Forces and potentials from energy bounds for ¹Σg⁺, ³Σu⁺ and ¹Σu⁺ in He₄H₂⁸⁺ (line, R = 1.25 bohr)

Two electrons move in the continuum around fixed nuclei: H(1), He(1), He(2), He(3), He(4) and H(2) lie on a line in that order, with spacing R, where R = 1.25. In atomic units Ĥ = h₁ + h₂ + 1/r₁₂, with h = −∇²/2 − 1/r_H(1) − 2/r_He(1) − 2/r_He(2) − 2/r_He(3) − 2/r_He(4) − 1/r_H(2). Energies omit the nuclear repulsion, 2·2/1.25 + 3·4/1.25 + 2·2/2.5 + 2·4/2.5 + 2·2/3.75 + 4/3.75 + 2·2/5 + 1/6.25 ≈ 20.693. The point group is D∞h, of whose rotations about the z axis only multiples of 45° are used to sort the states. In each of the sectors ¹Σg⁺ (totally symmetric), ³Σu⁺ (transforming like z) and ¹Σu⁺, the levels are E₀ ≤ E₁ ≤ …, with each multiplet counted once. What does an enclosure of E₀ prove about the exact state?

Bounds are rounded outwards (lower ones and ρ down, upper ones up), and the factor 2λ + 2c − s is rounded up. Relative widths come from the printed numbers.

Certified lower bounds on the levels of h include −6.998 (1σg), −6.347 (1σu), −5.597 (2σg) and −4.986 (2σu). Their sums bound the levels of Ĥ, as the repulsion is positive. Bazley's projection, 1/r₁₂ ≥ (Q r₁₂ Q)⁻¹ with Q spanned by the pairs of 32 orbitals, restores part of it:

sector | some low configurations without repulsion | Bazley's E₀ ≥ | Bazley's E₁ ≥
¹Σg⁺ | (1σg)² −13.996, (1σu)² −12.694, 1σg 2σg −12.595 | −13.128 | −12.056
³Σu⁺ | 1σg 1σu −13.345, 1σg 2σu −11.984, 1σu 2σg −11.944 | −12.814 | −11.495
¹Σu⁺ | 1σg 1σu −13.345, 1σg 2σu −11.984, 1σu 2σg −11.944 | −12.430 | −11.366

A normalized ψ of K correlated Gaussians has λ = ⟨Ĥ⟩ and r = (Ĥ − λ)ψ. Even with half its kinetic energy, h is certified to stay above −10.8. So with T the electrons' kinetic energy and any s > 0, Ĥ + c ≥ (T + s)/2 for c = 21.6 + s/2. Given ρ ≤ E₁ and μ ≥ ⟨r|(Ĥ + c)⁻¹|r⟩, the weighted Temple inequality bounds λ − E₀ by ε = μ(ρ + c)/(ρ − λ). Where Bazley's bound on E₀ is closer, ε is the distance to that. The part χ of ψ orthogonal to the exact state lies above ρ and has ⟨χ|Ĥ − E₀|χ⟩ ≤ ε, so ‖χ‖² ≤ b = ε/(ρ − λ) and ⟨χ|T|χ⟩ ≤ τ = 2ε + (2λ + 2c − s)b. By hydrogen's inequality ⟨χ|1/r|χ⟩ ≤ ‖χ‖‖∇χ‖, its 1/r₁₂ is at most √(bτ), and its Σ1/r over both electrons twice that. For an operator A ≥ 0, √⟨A⟩ obeys the triangle inequality, so the exact mean lies between the two values (√⟨ψ|A|ψ⟩ ± √⟨χ|A|χ⟩)², once the larger is divided by 1 − b. Each step is rounded outwards, with μ covering the rounding of λ, and each ± has one more unit in its last digit for the rounding of the root before it.

¹Σg⁺ has ρ = −12.056, s = 5 and c = 24.1. Some smaller bases give:

K | λ | μ | ε | b | τ | √(T in ψ) ± √τ | exact T
32 | −13.0828 | 0.00841 | 0.0452 | 0.0441 | 0.842 | 1.991 ± 0.919 | [1.1, 8.9]
64 | −13.0858 | 0.00118 | 0.0139 | 0.0135 | 0.258 | 1.992 ± 0.509 | [2.1, 6.4]
128 | −13.08629 | 0.000130 | 0.00152 | 0.00148 | 0.0283 | 1.992 ± 0.170 | [3.3, 4.7]

At K = 256 (140 s), λ = −13.086338 and μ = 1.12×10⁻⁵. Rounding up, ε = 0.000131, b = 0.000131/1.030338 = 0.000128, τ = 2·0.000131 + 17.03·0.000128 = 0.00245 and √(bτ) = 0.000560.

A | mean in ψ | its root ± √(bound in χ) | exact mean | relative width
T | 3.96898 | 1.9922 ± 0.0496 | [3.77, 4.17] | 10%
1/r₁₂ | 0.75686 | 0.8700 ± 0.0238 | [0.716, 0.799] | 11%
Σ1/r_H(1) | 0.71735 | 0.8470 ± 0.0336 | [0.66, 0.78] | 17%
Σ1/r_He(1) | 1.45267 | 1.2053 ± 0.0336 | [1.37, 1.54] | 12%
Σ1/r_He(2) | 2.64170 | 1.6253 ± 0.0336 | [2.53, 2.76] | 8.7%

³Σu⁺ has ρ = −11.495, s = 5 and c = 24.1. Some smaller bases give:

K | λ | μ | ε | b | τ | √(T in ψ) ± √τ | exact T
32 | −12.7982 | 0.00594 | 0.0158 | 0.0122 | 0.247 | 2.106 ± 0.498 | [2.5, 6.9]
64 | −12.80064 | 0.000910 | 0.00879 | 0.00674 | 0.137 | 2.107 ± 0.372 | [3.0, 6.2]
128 | −12.800972 | 9.18×10⁻⁵ | 0.000887 | 0.000680 | 0.0138 | 2.107 ± 0.119 | [3.9, 5.0]

At K = 256 (140 s), λ = −12.8010038 and μ = 8.69×10⁻⁶. Rounding up, ε = 0.0000839, b = 0.0000839/1.3060038 = 6.43×10⁻⁵, τ = 2·0.0000839 + 17.60·6.43×10⁻⁵ = 0.00130 and √(bτ) = 0.000290.

A | mean in ψ | its root ± √(bound in χ) | exact mean | relative width
T | 4.43825 | 2.1067 ± 0.0362 | [4.28, 4.60] | 7.2%
1/r₁₂ | 0.50814 | 0.7128 ± 0.0172 | [0.483, 0.533] | 9.8%
Σ1/r_H(1) | 0.76722 | 0.8759 ± 0.0242 | [0.725, 0.811] | 11%
Σ1/r_He(1) | 1.67662 | 1.2948 ± 0.0242 | [1.61, 1.74] | 7.8%
Σ1/r_He(2) | 2.37662 | 1.5416 ± 0.0242 | [2.30, 2.46] | 6.7%

¹Σu⁺ has ρ = −11.366, s = 5 and c = 24.1. Some smaller bases give:

K | λ | μ | ε | b | τ | √(T in ψ) ± √τ | exact T
32 | −12.373 | 0.0106 | 0.057 | 0.0567 | 1.17 | 2.07 ± 1.10 | [0.9, 10.7]
64 | −12.3777 | 0.00169 | 0.0213 | 0.0211 | 0.432 | 2.071 ± 0.659 | [1.9, 7.7]
128 | −12.37838 | 0.000198 | 0.00250 | 0.00247 | 0.0506 | 2.071 ± 0.226 | [3.4, 5.3]

At K = 256 (130 s), λ = −12.378457 and μ = 1.58×10⁻⁵. Rounding up, ε = 0.000199, b = 0.000199/1.012457 = 0.000197, τ = 2·0.000199 + 18.45·0.000197 = 0.00404 and √(bτ) = 0.000893.

A | mean in ψ | its root ± √(bound in χ) | exact mean | relative width
T | 4.29121 | 2.0715 ± 0.0637 | [4.03, 4.56] | 12%
1/r₁₂ | 0.79911 | 0.8939 ± 0.0300 | [0.74, 0.86] | 15%
Σ1/r_H(1) | 0.78492 | 0.8860 ± 0.0424 | [0.71, 0.87] | 20%
Σ1/r_He(1) | 1.68341 | 1.2975 ± 0.0424 | [1.57, 1.80] | 14%
Σ1/r_He(2) | 2.29133 | 1.5137 ± 0.0424 | [2.16, 2.43] | 12%

The total energy E is E₀ ∈ [λ − ε, λ] plus the centres' own [20.6933, 20.6934]. The virial theorem gives the force on a uniform stretch, −R dE/dR = E + ⟨T⟩:

state | E | E + ⟨T⟩ | dE/dR | the frame tends to
¹Σg⁺ | [7.6068, 7.6071] | [11.3768, 11.7771] | [−9.43, −9.10] | expand
³Σu⁺ | [7.8922, 7.8924] | [12.1722, 12.4924] | [−10.00, −9.73] | expand
¹Σu⁺ | [8.3146, 8.3150] | [12.3446, 12.8750] | [−10.30, −9.87] | expand

The exact means are ordered (with chains of overlapping ones in braces) as follows.
T: {¹Σg⁺, ¹Σu⁺, ³Σu⁺}, where ¹Σg⁺ lies below ³Σu⁺
1/r₁₂: ³Σu⁺ < {¹Σg⁺, ¹Σu⁺}
Σ1/r_H(1): {¹Σg⁺, ¹Σu⁺, ³Σu⁺}
Σ1/r_He(1): ¹Σg⁺ < {¹Σu⁺, ³Σu⁺}
Σ1/r_He(2): {¹Σu⁺, ³Σu⁺} < ¹Σg⁺